Lowest level of a polyomino of 13 squares with free and hard walls

A B C · ·
D E F G H
I J K L M

In the union of these 13 unit squares, a particle has the energy ∫|∇ψ|² + ∮αψ², so that ∂ψ/∂n + αψ = 0 on the boundary. Here α = ∞ (hard, ψ = 0) along the left of ADI; and α = 0 (free, or Neumann) on every other wall. Bound the lowest eigenvalue λ, in the continuum. How does λ respond to a change of one wall?

Bounds are rounded outwards (lower ones down, upper ones up). Gaps come from the printed bounds.

Along a straight run of squares, the energy per unit probability is at least the lowest level of an interval with the same length and end coefficients.

direction | runs | length | α at the ends | level ≥
along x | ABC | 3 | 0, ∞ | 0.2741
along x | DEFGH, IJKLM | 5 | 0, ∞ | 0.0986
along y | ADI, BEJ, CFK | 3 | 0, 0 | 0
along y | GL, HM | 2 | 0, 0 | 0

No square's two runs are cheaper than D's, so slicing gives λ ≥ 0.0986.

From above, try a piecewise bilinear ψ with these corner values:

 0  5  9 11  ·  ·
 0  5  9 13 17 18
 0  5 10 14 17 18
 0  5 10 14 17 18

Summed over A to M, ∫|∇ψ|² = (150 + 96 + 64 + 150 + 124 + 102 + 76 + 6 + 150 + 150 + 96 + 54 + 6)/6 = 204 and ∫ψ² = (300 + 1812 + 4000 + 300 + 1954 + 4812 + 8410 + 11028 + 300 + 2100 + 5232 + 8676 + 11028)/36 = 4996/3. So λ ≤ 153/1249 ≤ 0.1225.

Hersch's method gives each shared edge its own number p, and adds p∫ψ² over that edge to the energy on one side and −p∫ψ² on the other, which changes nothing in total. Each square then separates into intervals with these Robin coefficients at their ends (α at walls), and λ is at least the lowest square's level. The table gives each interval's two coefficients and its ground state, with rounded constants and coordinates measured within the square, and adds up the exact levels, each rounded down.

square | x ends: ground state | y ends: ground state | level ≥
A | (∞, −0.947): sin(0.397x) | (−0.038, 0): cosh(0.196(1−y)) | 0.1573 − 0.0385 = 0.1188
B | (0.947, −0.377): sin(0.423x + 0.42) | (−0.059, 0): cosh(0.245(1−y)) | 0.1786 − 0.0602 = 0.1184
C | (0.377, 0): cos(0.578(1−x)) | (−0.201, 0): cosh(0.464(1−y)) | 0.3340 − 0.2153 = 0.1187
D | (∞, −0.96): sin(0.345x) | (−0.037, 0.038): sinh(0.0201(1−y) + 0.59) | 0.1190 − 0.0005 = 0.1185
E | (0.96, −0.418): sin(0.345x + 0.35) | (−0.055, 0.059): sin(0.0275(1−y) + 0.44) | 0.1190 + 0.0007 = 0.1197
F | (0.418, −0.317): sinh(0.175x + 0.44) | (−0.036, 0.201): cos(0.387y + 0.093) | −0.0305 + 0.1494 = 0.1189
G | (0.317, −0.127): cos(0.375x − 0.70) | (−0.022, 0): cosh(0.149(1−y)) | 0.1407 − 0.0222 = 0.1185
H | (0.127, 0): cos(0.349(1−x)) | (−0.003, 0): cosh(0.0548(1−y)) | 0.1218 − 0.0031 = 0.1187
I | (∞, −0.972): sin(0.289x) | (0, 0.037): cos(0.191y) | 0.0835 + 0.0365 = 0.1200
J | (0.972, −0.454): sin(0.256x + 0.26) | (0, 0.055): cos(0.232y) | 0.0653 + 0.0540 = 0.1193
K | (0.454, −0.251): sin(0.289x + 0.57) | (0, 0.036): cos(0.189y) | 0.0833 + 0.0355 = 0.1188
L | (0.251, −0.12): cos(0.311x − 0.68) | (0, 0.022): cos(0.148y) | 0.0966 + 0.0218 = 0.1184
M | (0.12, 0): cos(0.340(1−x)) | (0, 0.003): cos(0.0547y) | 0.1153 + 0.0029 = 0.1182

Hence λ ≥ 0.1182, set by M. Subdividing tightens this. Each row below uses the optimal p on its grid for the lower bound, and Rayleigh–Ritz with piecewise biquadratic functions for the upper one. Graded parts grow as 1:3:5:… from both ends.

parts per side | numbers p | functions | lower | upper | gap/upper | time
1 | 18 | 62 | 0.11871 | 0.11971 | 0.84% | 7 ms
2 equal | 88 | 228 | 0.11914 | 0.11959 | 0.38% | 20 ms
4 graded | 384 | 872 | 0.11939 | 0.11952 | 0.11% | 30 ms
8 graded | 1600 | 3408 | 0.119471 | 0.119504 | 0.028% | 0.2 s
16 graded | 6528 | 13472 | 0.1194931 | 0.1195016 | 0.0071% | 0.5 s

With a single wall changed, the same two methods give these enclosures of λ, for five of the six walls.

wall | α | lower | upper
top of ABC | 0 → ∞ | 0.1811 | 0.1813
right of HM | 0 → ∞ | 0.3629 | 0.3630
bottom of IJKLM | 0 → ∞ | 0.5717 | 0.5718
top of GH | 0 → ∞ | 0.4960 | 0.5047
right of C | 0 → ∞ | 0.2194 | 0.2256